The third gap of the optical superlattice 0.6 cos 2x − 0.8 cos 4x

An atom on the infinite line has H = −d²/dx² + V with V = 0.6 cos 2x − 0.8 cos 4x, of period π, in recoil units. Bound the gap between bands 3 and 4.

Bounds are rounded outwards (lower ones down, upper ones up). Percentages, and bounds on the gap for this V, come from the printed numbers.

V is even, so by Floquet theory gap n lies between the levels aₙ and bₙ that grow out of cos nx and sin nx. Here they are a₃ and b₃, of antiperiod π. Adding the amplitudes gives V ≥ v = −1.4.

a₃ is the second level among cos x, cos 3x, cos 5x, …, where
V cos x = 0.3 cos x − 0.1 cos 3x − 0.4 cos 5x
V cos 3x = −0.1 cos x + 0.3 cos 5x − 0.4 cos 7x
V cos 5x = −0.4 cos x + 0.3 cos 3x + 0.3 cos 7x − 0.4 cos 9x
Twice the mean of f(H − E)g, for f and g up to cos 5x, is the matrix

  [1.3 − E, −0.1, −0.4]
  [−0.1, 9 − E, 0.3]
  [−0.4, 0.3, 25 − E]

At E = 8.9955 its pivots in Gaussian elimination (exact in sign) are −7.70, 0.00580 and −0.0358. As two are negative, min–max gives a₃ < 8.9955. On the omitted waves H − E ≥ q² + v − E, where q ≥ 7 is the wave number. So the Schur complement is at least the matrix minus Σ uuᵀ/(q² + v − E), with u each wave's column of couplings. For the lower bound take E = 8.9912:

omitted | u | denominator
cos 7x | (0, −0.4, 0.3) | 49 − 1.4 − 8.9912 = 38.6088
cos 9x | (0, 0, −0.4) | 81 − 1.4 − 8.9912 = 70.6088

The entries that change are
(2, 2): 0.0088 − 0.16/38.6088 ≈ 0.00465587
(2, 3): 0.3 + 0.12/38.6088 ≈ 0.30310810
(3, 3): 16.0088 − 0.09/38.6088 − 0.16/70.6088 ≈ 16.00420292

The pivots become −7.69, 0.00596 and 0.0657. As only one is negative, a₃ ≥ 8.9912.

b₃ is the second level among sin x, sin 3x, sin 5x, …, where
V sin x = −0.3 sin x + 0.7 sin 3x − 0.4 sin 5x
V sin 3x = 0.7 sin x + 0.3 sin 5x − 0.4 sin 7x
V sin 5x = −0.4 sin x + 0.3 sin 3x + 0.3 sin 7x − 0.4 sin 9x
Up to sin 5x the matrix is

  [0.7 − E, 0.7, −0.4]
  [0.7, 9 − E, 0.3]
  [−0.4, 0.3, 25 − E]

At E = 9.0543 its pivots are −8.35, 0.00435 and −0.351. As two are negative, b₃ < 9.0543. For the lower bound take E = 9.0499:

omitted | u | denominator
sin 7x | (0, −0.4, 0.3) | 49 − 1.4 − 9.0499 = 38.5501
sin 9x | (0, 0, −0.4) | 81 − 1.4 − 9.0499 = 70.5501

The entries that change are
(2, 2): −0.0499 − 0.16/38.5501 ≈ −0.0540504
(2, 3): 0.3 + 0.12/38.5501 ≈ 0.3031128
(3, 3): 15.9501 − 0.09/38.5501 − 0.16/70.5501 ≈ 15.9454975

The pivots become −8.35, 0.00463 and 0.278. As only one is negative, b₃ ≥ 9.0499.

So 0.0544 ≤ b₃ − a₃ ≤ 0.0631. With other numbers of waves in each sector:

waves | a₃ | b₃ | uncertainty/gap | time
2 | [8.990, 9.002] | [9.0496, 9.0587] | 36% | 2 ms
3 | [8.9912, 8.9955] | [9.0499, 9.0543] | 15% | 2 ms
4 | [8.9913726, 8.9913744] | [9.0501273, 9.0501289] | 0.0058% | 2 ms
5 | [8.99137263, 8.99137279] | [9.05012736, 9.05012752] | 0.00054% | 2 ms

The gap therefore lies in [0.05875457, 0.05875489].

Perturbatively, a₃ − b₃ is about twice the amplitude for scattering from wave number −3 to 3. Keeping only forward steps:
−3 → −1 → 1 → 3: 0.3×0.3×0.3/(8×8) ≈ 0.000422
−3 → −1 → 3: 0.3×(−0.4)/8 ≈ −0.0150
−3 → 1 → 3: (−0.4)×0.3/8 ≈ −0.0150
Twice their sum is about −0.0592, which is 1.01 times the true value.

Changing one amplitude:

amplitude of cos 4x | a₃ − b₃
0.8 | [0.0603, 0.0604]
0 | [0.000842, 0.000843]
−0.4 | [−0.0291, −0.0290]
−0.8 | [−0.0588, −0.0587]
−1.6 | [−0.117, −0.116]
−2.4 | [−0.172, −0.171]

The change of sign proves that gap 3 closes for some amplitude between −0.4 and 0.